Cutting a 12-site piece of the triangular lattice into fragments: lower bounds in the Hubbard model

The sites, with one orbital each, lie on a triangular grid:

 1   2   3   4   5
   6   7   8   9
    10  11  12

The 23 nearest-neighbour bonds are 1–2–3–4–5, 6–7–8–9, 10–11–12, 1–6, 2–6, 2–7, 3–7, 3–8, 4–8, 4–9, 5–9, 6–10, 7–10, 7–11, 8–11, 8–12 and 9–12. The Hamiltonian is H = −t Σ hᵢⱼ + U Σ nᵢ↑nᵢ↓, where hᵢⱼ = Σσ (c†ᵢσ cⱼσ + h.c.) hops along a bond. Here t = 1 and U = 4, so energies are in units of t.

We bound E₀, the lowest energy of this finite lattice model with 14 electrons, using interacting pieces of at most four sites.

Bounds are rounded outwards (lower ones down, upper ones up), unless marked “about”. Gaps and percentages come from the printed numbers.

From above, the best determinant found, which breaks spin symmetry with |n↑ − n↓| up to 0.73, gives −1.813 and a Lanczos vector of spin 0 over 627,264 determinants gives E₀ ≤ −3.248, with a hopping energy of −14.6. For a lower bound, put xᵢ = nᵢ − 1 and qᵢ = xᵢ²/2. Since Σxᵢ = 2, the on-site terms equal 4Σqᵢ + 4, and any multiple μ(Σxᵢ − 2) can be subtracted. If H is cut into pieces, E₀ is at least the sum of their lowest eigenvalues, each taken over all electron numbers N and spins S (Anderson's bound).

Start with the bonds. Each term is shared equally among those of the 23 pieces that contain it. Here μ = 3.6, which leaves a constant of 11.2. Like pieces share a row.

piece | how many | N, S | energy ≥
−h₁₂ + 2q₁ + q₂ − 1.8x₁ − 0.9x₂ | 4 | 3, 1/2 | −1.620
−h₂₃ + q₂ + q₃ − 0.9(x₂ + x₃) | 4 | 2, 0 | −1.562
−h₂₇ + q₂ + (2/3)q₇ − 0.9x₂ − 0.6x₇ | 8 | 2, 0 | −1.641
−h₆,₁₀ + q₆ + (4/3)q₁₀ − 0.9x₆ − 1.2x₁₀ | 4 | 2, 0 | −1.513
−h₇₈ + (2/3)(q₇ + q₈) − 0.6(x₇ + x₈) | 1 | 2, 0 | −1.695
−h₇,₁₀ + (2/3)q₇ + (4/3)q₁₀ − 0.6x₇ − 1.2x₁₀ | 2 | 2, 0 | −1.615

So E₀ ≥ 11.2 − 4×1.620 − 4×1.562 − 8×1.641 − 4×1.513 − 1.695 − 2×1.615 = −25.633. The pieces' ground states disagree: ⟨q₁₀⟩ is 0.183 in {6, 10} but 0.203 in {7, 10} (the symmetry-averaged trial state has 0.148). Moving a little of a term to the piece where it contributes the higher energy raises the sum.

The next table tunes the shares, then adds a free-electron piece that spans the whole graph (its minimum is −Σ|one-electron levels|), and then lets overlapping pieces trade terms Sᵢ·Sⱼ, xᵢxⱼ and longer hops that cancel in the sum. Each entry has its own tuned μ.

pieces | how many | sites in each | equal | tuned | free piece | trades | gap/hopping energy | seconds
bonds | 23 | 2 | −25.59 | −24.87 | −8.42 | −8.42 | 35% | 0.9
connected triples | 50 | 3 | −15.96 | −7.70 | −6.64 | −6.63 | 23% | 5.9
triangles | 12 | 3 | −9.18 | −7.75 | −6.65 | −6.64 | 23% | 0.7
connected sets of four | 104 | 4 | −13.71 | −6.26 | −5.95 | −5.71 | 17% | 110
fused triangles (joined in pairs where they share a bond) | 13 | 4 | −8.05 | −6.28 | −5.97 | −5.77 | 17% | 1.6

For the connected sets of four, the three steps remove 71%, 3% and 2% of the equal shares' gap. Without the free piece, the tuned bonds do worse than simply dropping U, which gives about −17.29.

Here is a whole certificate on the fused triangles, with the shares from the column “free piece” rounded. Here μ = 1.41, which leaves a constant of 6.82. Two pieces are left with no terms. Copies are images under the symmetry (1↔5, 2↔4, 6↔9, 7↔8, 10↔12). A piece's slack is its mean in the symmetry-averaged trial state less its bound.

piece | copies | N, S | energy ≥ | slack
−0.77h₁₂ − 0.8h₁₆ − 0.67h₂₆ − 0.22h₂₇ − 0.23h₆₇ + 4q₁ + 2.08q₂ + 2.02q₆ + 0.45q₇ − 1.34x₁ − 0.54x₂ − 0.7x₆ + 0.04x₇ | 2 | 4, 0 | −1.199 | 0.221
−0.07h₂₃ − 0.02h₂₆ − 0.05h₂₇ − 0.04h₃₇ − 0.01h₆₇ + 0.27q₂ + 0.2q₃ + 0.03q₆ + 0.08q₇ − 0.08x₂ − 0.06x₃ − 0.03x₇ | 2 | 4, 0 | −0.093 | 0.032
−0.49h₂₃ − 0.39(h₂₇ + h₃₇) − 0.17h₃₈ − 0.14h₇₈ + 1.65q₂ + 1.8q₃ + 0.83q₇ + 0.52q₈ − 0.56x₂ − 0.49x₃ − 0.26x₇ − 0.09x₈ | 2 | 5, 1/2 | −0.719 | 0.254
−0.03(h₃₇ + h₃₈) − 0.17h₇₈ − 0.08(h₇,₁₁ + h₈,₁₁) + 0.71(q₇ + q₈) + 0.1q₁₁ − 0.24(x₇ + x₈) − 0.06x₁₁ | 1 | 5, 1/2 | −0.173 | 0.159
−0.46h₆₇ − 0.75h₆,₁₀ − 0.7h₇,₁₀ − 0.43h₇,₁₁ − 0.71h₁₀,₁₁ + 1.95q₆ + 1.34q₇ + 4q₁₀ + 1.93q₁₁ − 0.45x₆ − 0.3x₇ − 1.21x₁₀ − 0.48x₁₁ | 2 | 4, 0 | −1.344 | 0.385
−0.01(h₇₈ + h₇,₁₁ + h₈,₁₁) + 0.04q₇ + 0.03q₈ + 0.02q₁₁ − 0.01(x₇ + x₈ + x₁₁) | 2 | 3, 1/2 | −0.017 | 0.015
−0.23(h₁₂ + h₄₅) − 0.2(h₁₆ + h₅₉) − 0.44(h₂₃ + h₃₄) − 0.31(h₂₆ + h₄₉) − 0.34(h₂₇ + h₄₈) − 0.37(h₃₇ + h₃₈) − 0.3(h₆₇ + h₇,₁₀ + h₈₉ + h₈,₁₂) − 0.25(h₆,₁₀ + h₉,₁₂) − 0.53h₇₈ − 0.47(h₇,₁₁ + h₈,₁₁) − 0.29(h₁₀,₁₁ + h₁₁,₁₂) − 0.07(x₁ + x₅) − 0.23(x₂ + x₄) − 0.31x₃ − 0.26(x₆ + x₉) − 0.51(x₇ + x₈) − 0.2(x₁₀ + x₁₂) − 0.37x₁₁ | 1 | free | −5.898 | 0.774

So E₀ ≥ 6.82 − 2×1.199 − 2×0.093 − 2×0.719 − 0.173 − 2×1.344 − 2×0.017 − 5.898 = −5.995. The slacks of all copies add up to 2.747, which is this certificate's gap, and 28% of that lies in the free piece. The best entry in the table of all the cuts gives −5.71 ≤ E₀ ≤ −3.248.